A particle in a floor plan of 14 rectangles

· · · A B
C D E F ·
G H I J K
L M N · ·

The columns are 2, 2, 2, 2 and 4 wide, and the rows, from the top, 3, 2, 4 and 2 high. Bound the lowest eigenvalue λ of the continuum −∇² in the lettered region, with ψ = 0 on its walls. How is the kinetic energy shared between the directions?

Bounds, including the ranges in percent, are rounded outwards (lower ones down, upper ones up). Gaps and those ranges come from the printed bounds.

Enlarging the region lowers λ, so the enclosing 12×11 box gives λ ≥ π²(1/144 + 1/121) ≥ 0.1501. Rounding it into a disc of the same area 94 also lowers it (Faber–Krahn), so λ ≥ 2.4048²π/94 ≥ 0.1932. Along a wall-to-wall chord of length ℓ, the kinetic energy is at least π²/ℓ² per unit probability. Summed over the axis-parallel chords through a point, 1/ℓ² is 1/144 + 1/81 = 25/1296 in J; 1/144 + 1/64 = 13/576 in G, H and I; 1/81 + 1/64 = 145/5184 in F; 1/64 + 1/64 = 1/32 in C, D and E; 1/81 + 1/36 = 13/324 in A; 1/64 + 1/36 = 25/576 in L, M and N; and no less in B and K. So λ ≥ 25π²/1296 ≥ 0.1903.

The inscribed 8×6 rectangle CDEFGHIJ gives λ ≤ 25π²/576 ≤ 0.4284. A better trial state mixes the normalized ground states of three rectangles, each extended by zero: u₁ on CDEFGHIJ (8×6, level 0.4284), u₂ on CDEGHILMN (6×8, level 0.4284) and u₃ on GHIJK (12×4, level 0.6854). Where they overlap, (∫uᵢuⱼ, ∫∇uᵢ·∇uⱼ) is (0.794, 0.245) for u₁u₂; (0.656, 0.225) for u₁u₃; (0.509, 0.114) for u₂u₃. These are rounded to the safe side, and ψ = 9u₁ + 10u₂ + 3u₃ has ∫ψ² ≥ 398.884 and ∫|∇ψ|² ≤ 146.799, so λ ≤ 0.3681.

Hersch's method gives each shared edge its own number p, and adds p∫ψ² over that edge to the energy on one side and −p∫ψ² on the other, which changes nothing in total. Each rectangle then separates into intervals with these Robin coefficients at their ends (∞ at walls), and λ is at least the lowest rectangle's level. The table gives each interval's two coefficients and its ground state, with rounded constants and coordinates measured within the rectangle, and adds up the exact levels, each rounded down.

rectangle | x ends: ground state | y ends: ground state | level ≥
A | (∞, 0.89): sin(1.12x) | (−0.98, ∞): sinh(0.974(3−y)) | 1.256 − 0.950 = 0.306
B | (−0.89, ∞): sinh(0.889(4−x)) | (∞, ∞): sin(πy/3) | −0.790 + 1.096 = 0.306
C | (∞, −0.4): sin(0.380x) | (−0.39, ∞): sin(0.397(2−y)) | 0.144 + 0.157 = 0.301
D | (0.4, −0.06): cos(0.344x − 0.86) | (−0.37, ∞): sin(0.430(2−y)) | 0.118 + 0.185 = 0.303
E | (0.06, 0.08): cos(0.261x − 0.23) | (−0.33, ∞): sin(0.488(2−y)) | 0.068 + 0.238 = 0.306
F | (−0.08, ∞): sin(0.731(2−x)) | (−0.53, 0.98): sinh(0.479(2−y) + 0.53) | 0.534 − 0.230 = 0.304
G | (∞, −0.39): sin(0.397x) | (0.4, 0.39): cos(0.394y − 0.79) | 0.157 + 0.154 = 0.311
H | (0.39, −0.01): cos(0.384x − 0.79) | (0.41, 0.37): cos(0.391y − 0.81) | 0.147 + 0.153 = 0.300
I | (0.01, 0.3): cos(0.361x − 0.028) | (0.66, 0.33): sin(0.418y + 0.57) | 0.130 + 0.175 = 0.305
J | (−0.3, 0.57): sinh(0.175(2−x) + 0.32) | (∞, 0.53): sin(0.578y) | −0.031 + 0.334 = 0.303
K | (−0.57, ∞): sinh(0.557(4−x)) | (∞, ∞): sin(πy/4) | −0.311 + 0.616 = 0.305
L | (∞, −0.39): sin(0.397x) | (∞, −0.4): sin(0.380y) | 0.157 + 0.144 = 0.301
M | (0.39, 0.05): cos(0.428x − 0.74) | (∞, −0.41): sin(0.361y) | 0.183 + 0.130 = 0.313
N | (−0.05, ∞): sin(0.752(2−x)) | (∞, −0.66): sinh(0.506y) | 0.565 − 0.256 = 0.309

Hence λ ≥ 0.300, set by H. Subdividing tightens this. Each row below uses the optimal p on its grid for the lower bound, and Rayleigh–Ritz with piecewise biquadratic functions for the upper one. Graded parts grow as 1:3:5:… from both ends.

parts per side | numbers p | functions | lower | upper | gap/upper | time
1 | 18 | 37 | 0.304 | 0.323 | 5.9% | 20 ms
2 equal | 92 | 185 | 0.310 | 0.321 | 3.4% | 40 ms
4 equal | 408 | 817 | 0.3144 | 0.3194 | 1.6% | 60 ms
8 equal | 1712 | 3425 | 0.3167 | 0.3190 | 0.72% | 0.2 s
8 graded | 1712 | 3425 | 0.3176 | 0.3188 | 0.38% | 0.2 s
16 graded | 7008 | 14017 | 0.31838 | 0.31870 | 0.10% | 1.0 s

The certificate's 0.300 closes 85% of the gap between Faber–Krahn's 0.1932 and the upper bound 0.31870.

Let T be the ground state's kinetic energy along the x axis. Multiplying that term by t is the same as dividing lengths along the axis by √t, and the new level is at most 0.31870 + (t − 1)T.

t | lower | upper | hence
0.25 | 0.20396 | 0.20415 | T ≤ 0.153
0.64 | 0.26725 | 0.26763 | T ≤ 0.143
0.81 | 0.29200 | 0.29245 | T ≤ 0.141
1.21 | 0.34557 | 0.34619 | T ≥ 0.127
1.44 | 0.37403 | 0.37474 | T ≥ 0.125
4 | 0.6330 | 0.6346 | T ≥ 0.104

With 0.31838 ≤ λ ≤ 0.31870, T is 39% to 45% of λ along x (the best trial state has 42.2%).